Weighted clusters for the spin-1 bilinear-biquadratic model on a modulated square lattice, J = (1, 0.4, 0.3), b = 1.5

Spins 1 sit on an infinite square lattice with a periodic pattern of couplings. Its 2D cell has four sites (A1, A2, B1, B2), and A2(1,0) is A2 shifted by (1,0) cells. Each cell's eight bonds form three symmetry classes:
class 1, J₁ = 1: A1–A2, A1–A2(1,0) (making chains)
class 2, J₂ = 0.4: A1–B1, A1–B1(1,0), A2–B2(0,1), A2–B2(1,1) (making chains)
class 3, J₃ = 0.3: B1–B2, B1–B2(1,0) (making chains)
H = Σ J [Sᵢ·Sⱼ + b (Sᵢ·Sⱼ)²] counts each bond once, with b = 1.5 and ħ = 1. Bound the ground-state energy per site, e.

Bounds are rounded outwards (lower ones down, upper ones up). Unless stated otherwise, gaps and percentages come from the printed numbers.

Let c₁, c₂, c₃ be the means of ⟨S·S⟩ over each class and q₁, q₂, q₃ those of ⟨(S·S)²⟩ over each class. Then e = 0.5 c₁ + 0.4 c₂ + 0.15 c₃ + 0.75 q₁ + 0.6 q₂ + 0.225 q₃. One bond has S·S = −2, −1, 1 at total spin 0, 1, 2, with levels 4, 0.5, 2.5 in class 1; 1.6, 0.2, 1 in class 2; 1.2, 0.15, 0.75 in class 3. Term by term, e ≥ (1/2) × 0.5 + 0.2 + (1/2) × 0.15 = 0.5250.

Any state bounds e from above. These repeat a unit along the given cell vectors, perhaps with commuting or disjoint gates on top, so that interval arithmetic can evaluate them on the infinite lattice.
optimized unit | repeated by | e ≤
four unentangled spins | (1,0) (0,1) | 1.575 + 10⁻⁶
one 10-site and one 2-site cluster | (3,0) (0,1) | 1.3317
one 10-site and one 2-site cluster joined by four 3-site gates | (3,0) (0,1) | 1.2846

For Anderson's cluster bound, spread one cell's total couplings, 2 for c₁, 1.6 for c₂, 0.6 for c₃, 3 for q₁, 2.4 for q₂ and 0.9 for q₃, over the matching terms in a cluster, to make an operator W. Averaged over its symmetry copies, ⟨W⟩ = 4e in the ground state, so e ≥ λ/4 for its lowest eigenvalue λ. The weights can be tuned, and other terms added with weights that cancel over equivalent places, since neither changes that average. These are five of 30 clusters tried with tuned weights, each the best trade-off of bound and simplicity in its size range, except IV, picked as a weaker contrast:
I, a class-2 bond with three of its six neighbours: A1, B1, A1(−1,0), A2, B2(1,0)
II, a class-2 bond with four of its six neighbours: A1, B1, A1(−1,0), A2, B1(1,0), B2(1,0)
III, a class-2 bond with its six neighbours: A1, B1, A1(−1,0), A2, B1(1,0), B2(1,0), A2(1,0), B2
IV, a square with two of its eight neighbours and two further sites: A1, B1, B2(1,0), B1(1,0), A1(1,0), A1(−1,0), A2(−1,0), A2(2,0)
V, a class-1 bond with its six neighbours and two further sites: A1, A2, A1(−1,0), A2(1,0), B1, B2(1,1), B1(1,0), B2(0,1), B1(0,1), B2(1,0)

The table has certified lower bounds on e, with the number of free weights in brackets. The gap is from a row's best bound to the best trial state's energy, relative to 0.8154, that state's depth below the infinite-temperature energy 2.1.
cluster | sites | bonds by class | equal weights | tuned weights | added pair terms | added four-site terms | gap | seconds
I | 5 | 2+2+1 | 1.0130 | 1.0130 (4) | none free | 1.0130 (5) | 33% | <0.1
II | 6 | 2+3+2 | 0.9883 | 1.0491 (8) | none free | 1.0493 (10) | 29% | 0.2
III | 8 | 3+3+3 | 1.0670 | 1.1160 (12) | 1.1418 (28) | 1.1436 (68) | 17% | 4
IV | 8 | 2+4+2 | 0.8285 | 0.8361 (2) | none free | none free | 55% | 0.4
V | 10 | 3+6+4 | 1.1036 | 1.1393 (8) | 1.1547 (16) | not run | 16% | 21
On V, tuned weights close 20% of the gap from 1.1036 and added pair terms 8.5%. The 6 sites of II beat the 8 of IV by 0.2132.

Number the sites of V from 1 to 10. Each row's terms share its weight evenly.
for | terms | equal weight | mean in a ground state of that W | tuned weight
c₁ | 1–2 | 2/3 | −0.336 | 1.135
c₁ | 1–4, 2–3 | 4/3 | −0.797 | 0.865
c₂ | 1–5, 2–6 | 8/15 | −0.288 | 0.733
c₂ | 1–7, 2–8 | 8/15 | −0.525 | 0.562
c₂ | 3–5, 4–6 | 8/15 | −0.474 | 0.305
c₃ | 5–10, 6–9 | 0.3 | −0.561 | 0.332
c₃ | 7–10, 8–9 | 0.3 | −0.604 | 0.268
q₁ | 1–2 | 1 | 1.111 | 1.36
q₁ | 1–4, 2–3 | 2 | 1.016 | 1.64
q₂ | 1–5, 2–6 | 0.8 | 1.158 | 1.196
q₂ | 1–7, 2–8 | 0.8 | 1.070 | 0.745
q₂ | 3–5, 4–6 | 0.8 | 1.081 | 0.459
q₃ | 5–10, 6–9 | 0.45 | 1.061 | 0.536
q₃ | 7–10, 8–9 | 0.45 | 1.046 | 0.364
Equal weights let c₁ be −0.797 on 1–4 but −0.336 on the equivalent 1–2. Tuning gives these two terms the weights 0.43 and 1.1, and both means become −0.654 in a mixture of the tuned W's lowest states. For total Sᶻ = 0, 1, 2, 3, 4, W's lowest levels are 4.5572, 4.5572, 4.5574, 4.6780, 4.7952, and no other sector goes below the least of them. With these rounded weights, interval Cholesky factorization proves W ≥ 4.5571, so e ≥ 1.1392. The table's 1.1393 comes from a separate certificate, with the weights tuned to seven decimals.

That optimum still tells apart operators that the lattice makes equivalent. Added terms equalize the sets (a), (b) and (c) in turn, each the best of up to four tried, using three of the eight further free weights.
set | added terms | mean just before its turn | weight
(a) | S·S on 1–8, 2–7 | −0.074 | 0.153
(a) | S·S on 3–6, 4–5 | −0.475 | −0.153
(b) | S·S on 1–6, 2–5 | 0.054 | 0.081
(b) | S·S on 3–8, 4–7 | −0.296 | −0.081
(c) | (S·S)² on 1–8, 2–7 | 1.312 | 0.092
(c) | (S·S)² on 3–6, 4–5 | 1.152 | −0.092
The 14 earlier weights are now 0.969, 1.031, 0.846, 0.561, 0.193, 0.313, 0.287, 1.295, 1.705, 1.206, 0.883, 0.311, 0.473, 0.427. With this rounding, W ≥ 4.6089, so e ≥ 1.1522, a gain of 0.013. With unrounded weights, the three steps bring 49.4%, 35.4% and 15.2% of the gain. The table's 1.1547 comes from a separate certificate, with all 16 free weights tuned to seven decimals.

The best lower bound is the table's entry for V with added pair terms, whose certificate isn't printed. So 1.1547 ≤ e ≤ 1.2846, which is 0.2904 to 0.4203 below the unentangled state's 1.575. Diagonalizing 12 sites with periods (3,0) (0,1) gives an uncertified 1.1811.
uncertified mean | optimum of cluster V | best trial state | difference × coefficient in e
c₁ | −0.6555 | −0.5698 | 0.0429
c₂ | −0.2554 | −0.1885 | 0.0268
c₃ | −0.7457 | −0.2453 | 0.0751
q₁ | 1.0296 | 1.0290 | −0.0005
q₂ | 1.1555 | 1.1253 | −0.0181
q₃ | 1.0270 | 1.0434 | 0.0037
The last column adds up to 0.1299, which is cluster V's gap.

Retuning cluster III, without added terms, at other values of b gives these bounds, beside some of its uncertified means:
b | e ≥ | q₁ | q₂ | q₃
0 | −1.3237 | 2.40 | 2.16 | 2.40
0.5 | −0.1634 | 2.09 | 1.99 | 2.20
1 | 0.5442 | 1.09 | 1.18 | 1.12
2 | 1.6680 | 1.02 | 1.07 | 1.04
2.5 | 2.2113 | 1.01 | 1.05 | 1.03
3.5 | 3.2848 | 1.01 | 1.03 | 1.02
Used as a trial state at another b, the original ground state has energy e + (0.5 q₁ + 0.4 q₂ + 0.15 q₃)(b − 1.5), which can't be below that row's bound. Since e ≤ 1.2846, b = 0.5 gives 0.5 q₁ + 0.4 q₂ + 0.15 q₃ ≤ (−0.1634 − 1.2846)/(−1) ≤ 1.448.